Cutting an acyclic C₁₁H₁₃ cation into fragments: lower bounds in the Hubbard model

The neutral parent is C₁₁H₁₃, with the SMILES [CH2]C=CC(=CC=C)C(=C)C=C. Its 11 carbons, numbered in that order, have one π orbital each, and the 10 bonds are 1–2–…–7, 8–9, 10–11, 4–8 and 8–10. The Hamiltonian is H = −t Σ hᵢⱼ + U Σ nᵢ↑nᵢ↓, where hᵢⱼ = Σσ (c†ᵢσ cⱼσ + h.c.) hops along a bond. Here t = 1 and U = 2, so energies are in units of t.

We bound E₀, the lowest energy of this finite lattice model with 10 π electrons, using interacting pieces of at most six atoms.

Bounds are rounded outwards (lower ones down, upper ones up), unless marked “about”. Gaps and percentages come from the printed numbers.

From above, the best determinant found, which breaks spin symmetry with |n↑ − n↓| up to 0.47, gives −8.369 and a Lanczos vector of spin 0 over 213,444 determinants gives E₀ ≤ −9.207, with a hopping energy of −12.1. For a lower bound, put xᵢ = nᵢ − 1 and qᵢ = xᵢ²/2. Since Σxᵢ = −1, the on-site terms equal 2Σqᵢ − 1, and any multiple μ(Σxᵢ + 1) can be subtracted. If H is cut into pieces, E₀ is at least the sum of their lowest eigenvalues, each taken over all electron numbers N and spins S (Anderson's bound).

Start with the bonds. Each term is shared equally among those of the 10 pieces that contain it. Here μ = −1.8, which leaves a constant of 0.8. Like pieces share a row.

piece | how many | N, S | energy ≥
−h₁₂ + 2q₁ + q₂ + 1.8x₁ + 0.9x₂ | 3 | 1, 1/2 | −1.620
−h₂₃ + q₂ + q₃ + 0.9(x₂ + x₃) | 2 | 2, 0 | −1.562
−h₃₄ + q₃ + (2/3)q₄ + 0.9x₃ + 0.6x₄ | 3 | 2, 0 | −1.641
−h₄₈ + (2/3)(q₄ + q₈) + 0.6(x₄ + x₈) | 1 | 2, 0 | −1.695
−h₈₉ + (2/3)q₈ + 2q₉ + 0.6x₈ + 1.8x₉ | 1 | 2, 0 | −1.622

So E₀ ≥ 0.8 − 3×1.620 − 2×1.562 − 3×1.641 − 1.695 − 1.622 = −15.424. The pieces' ground states disagree: ⟨q₈⟩ is 0.203 in {8, 10} but 0.217 in {8, 9} (the symmetry-averaged trial state has 0.183). Moving a little of a term to the piece where it contributes the higher energy raises the sum.

The next table tunes the shares, then adds a free-electron piece that spans the whole graph (its minimum is −Σ|one-electron levels|), and then lets overlapping pieces trade terms Sᵢ·Sⱼ, xᵢxⱼ and longer hops that cancel in the sum. Each entry has its own tuned μ. A piece that lies inside a larger one is dropped.

pieces | how many | atoms in each | equal | tuned | free piece | trades | gap/hopping energy | seconds
bonds | 10 | 2 | −15.092 | −14.985 | −11.271 | −11.271 | 17% | 1.4
stars (an atom and its neighbours) | 7 | 3–4 | −10.510 | −9.846 | −9.827 | −9.780 | 4.7% | 2.0
connected triples | 11 | 3 | −11.300 | −10.659 | −10.167 | −10.112 | 7.5% | 2.6
connected sets of four | 14 | 4 | −11.721 | −9.688 | −9.688 | −9.542 | 2.8% | 6.0
bonds with all their neighbours | 6 | 4–6 | −10.691 | −9.607 | −9.607 | −9.435 | 1.9% | 12

For the bonds with all their neighbours, the three steps remove 73%, 0% and 12% of the equal shares' gap. Without the free piece, the tuned bonds do worse than simply dropping U, which gives about −12.92.

Here is a whole certificate on the bonds with all their neighbours, with the shares from the column “tuned” rounded. Here μ = −0.58, which leaves a constant of −0.42. Copies are images under the symmetry (1↔7, 2↔6, 3↔5). A piece's slack is its mean in the symmetry-averaged trial state less its bound.

piece | copies | N, S | energy ≥ | slack
−(h₁₂ + h₂₃) − 0.32h₃₄ + 2(q₁ + q₂) + 1.54q₃ + 0.18q₄ + 0.58(x₁ + x₂) + 0.46x₃ + 0.15x₄ | 2 | 4, 0 | −2.194 | 0.080
−0.01(h₃₄ + h₄₅) + 0.01(q₃ + q₄) | 2 | 3, 1/2 | −0.025 | 0.006
−0.66(h₃₄ + h₄₅) − 0.68h₄₈ − 0.3h₈₉ − 0.12h₈,₁₀ + 0.45(q₃ + q₅) + 1.56q₄ + 0.67q₈ + 0.58q₉ + 0.12(x₃ + x₅) + 0.29x₄ + 0.2x₈ + 0.19x₉ − 0.01x₁₀ | 1 | 4, 0 | −2.131 | 0.186
−0.32h₄₈ − 0.7h₈₉ − 0.88h₈,₁₀ − h₁₀,₁₁ + 0.06q₄ + 1.33q₈ + 1.42q₉ + 2(q₁₀ + q₁₁) − 0.01x₄ + 0.38x₈ + 0.39x₉ + 0.59x₁₀ + 0.58x₁₁ | 1 | 4, 0 | −2.640 | 0.062

So E₀ ≥ −0.42 − 2×2.194 − 2×0.025 − 2.131 − 2.640 = −9.629. The slacks of all copies add up to 0.420, which is this certificate's gap up to rounding, and 44% of that lies in the piece on {3, 4, 5, 8, 9, 10}. The best entry in the table of all the cuts gives −9.435 ≤ E₀ ≤ −9.207.